Lattice gas on a chain with the infinite-range repulsion 1296/r⁴, altered at short range

Each site of an infinite chain holds at most one classical particle, and every pair at distance r costs V(r) = 1296/r⁴, except that V(2) = 976. Bound the least energy per site, E₀, over all configurations of density θ = 2/7, 6/11, 5/9 or 2/3.

Bounds, including those on the terms of a sum, are rounded outwards (lower ones down, upper ones up). Gaps come from the printed bounds.

Number the particles along the chain. The distance from one to its k-th successor is an integer with mean k/θ. If a potential U is convex, Jensen's inequality says that it costs least when that distance takes only the two nearest integers. Summing over k gives Hubbard's lower bound.

Here V = 1296, 976, 16, 81/16, 2.0736, 1, … is not convex, as its second difference is −640 at r = 2. The greatest convex U below V differs from it in U(2) = 656.

Another bound treats distances below R exactly, by a linear program over the frequencies of R-site windows. The positive tail can be dropped, or kept as a convex potential by extending it linearly inwards. For R = 3 the extension is 303/8 and 431/16 at r = 1 and 2, which leaves 10065/8 and 15185/16 for the windows. Hubbard's bound on the convex part is then added to theirs.

At θ = 2/7, k = 1 to 2 cost at least (U(3) + U(4))/2 ≥ 10.5312 and U(7) ≥ 0.5397 per particle. Each further 2 in k adds 7 to the distances, and all those terms add at least 0.1737. The sum, times θ, gives E₀ ≥ 3.2127. Particles at ⌊k/θ⌋ repeat 1001000 and have just these distances, at all of which U = V, so they are a ground state, and the same series, rounded up, gives E₀ ≤ 3.2128.

At θ = 6/11, k = 1 to 6 cost at least (U(1) + 5U(2))/6 ≥ 762.666, (U(3) + 2U(4))/3 ≥ 8.708, (U(5) + U(6))/2 ≥ 1.536, (2U(7) + U(8))/3 ≥ 0.465, (5U(9) + U(10))/6 ≥ 0.186 and U(11) ≥ 0.088 per particle. Each further 6 in k adds 11 to the distances, and all those terms add at least 0.138. The sum, times θ, gives E₀ ≥ 422.06. The most even pattern, 11010101010 repeated, has E ≤ 567.53. Repeating 11011001100 does better, with E ≤ 451.40. So Hubbard's bound leaves a gap of 6.5% of that energy. The table gives the lower bounds from windows, with their gaps.

R | tail dropped | tail kept
3 | 442.18 (2.0%) | 451.15 (0.055%)
6 | 450.67 (0.16%) | 451.38 (0.0044%)
8 | 451.10 (0.066%) | 451.38 (0.0044%)
10 | 451.23 (0.038%) | 451.39 (0.0022%)

So 451.39 ≤ E₀ ≤ 451.40, which meet to within rounding.

At θ = 5/9, k = 1 to 5 cost at least (U(1) + 4U(2))/5 = 784, (2U(3) + 3U(4))/5 ≥ 9.437, (3U(5) + 2U(6))/5 ≥ 1.644, (4U(7) + U(8))/5 ≥ 0.495 and U(9) ≥ 0.197 per particle. Each further 5 in k adds 9 to the distances, and all those terms add at least 0.246. The sum, times θ, gives E₀ ≥ 442.23. The most even pattern, 110101010 repeated, has E ≤ 584.46. Repeating 110110011011001100 does better, with E ≤ 478.05. So Hubbard's bound leaves a gap of 7.5%.

R | tail dropped | tail kept
3 | 468.44 (2.0%) | 477.78 (0.056%)
6 | 477.26 (0.17%) | 478.03 (0.0042%)
8 | 477.75 (0.063%) | 478.03 (0.0042%)
10 | 477.88 (0.036%) | 478.04 (0.0021%)

So 478.04 ≤ E₀ ≤ 478.05, which meet to within rounding.

At θ = 2/3, k = 1 to 2 cost at least (U(1) + U(2))/2 = 976 and U(3) = 16 per particle. Each further 2 in k adds 3 to the distances, and all those terms add at least 5.50. The sum, times θ, gives E₀ ≥ 665.00. The most even pattern, 110 repeated, has E ≤ 771.67. No period of up to 18 sites does better. So Hubbard's bound leaves a gap of 14%.

R | tail dropped | tail kept
3 | 757.33 (1.9%) | 771.66 (0.0013%)
6 | 770.37 (0.17%) | 771.66 (0.0013%)
8 | 771.22 (0.058%) | 771.66 (0.0013%)
10 | 771.46 (0.027%) | 771.66 (0.0013%)

So 771.66 ≤ E₀ ≤ 771.67, which meet to within rounding.

The linear programs took 0.5 s.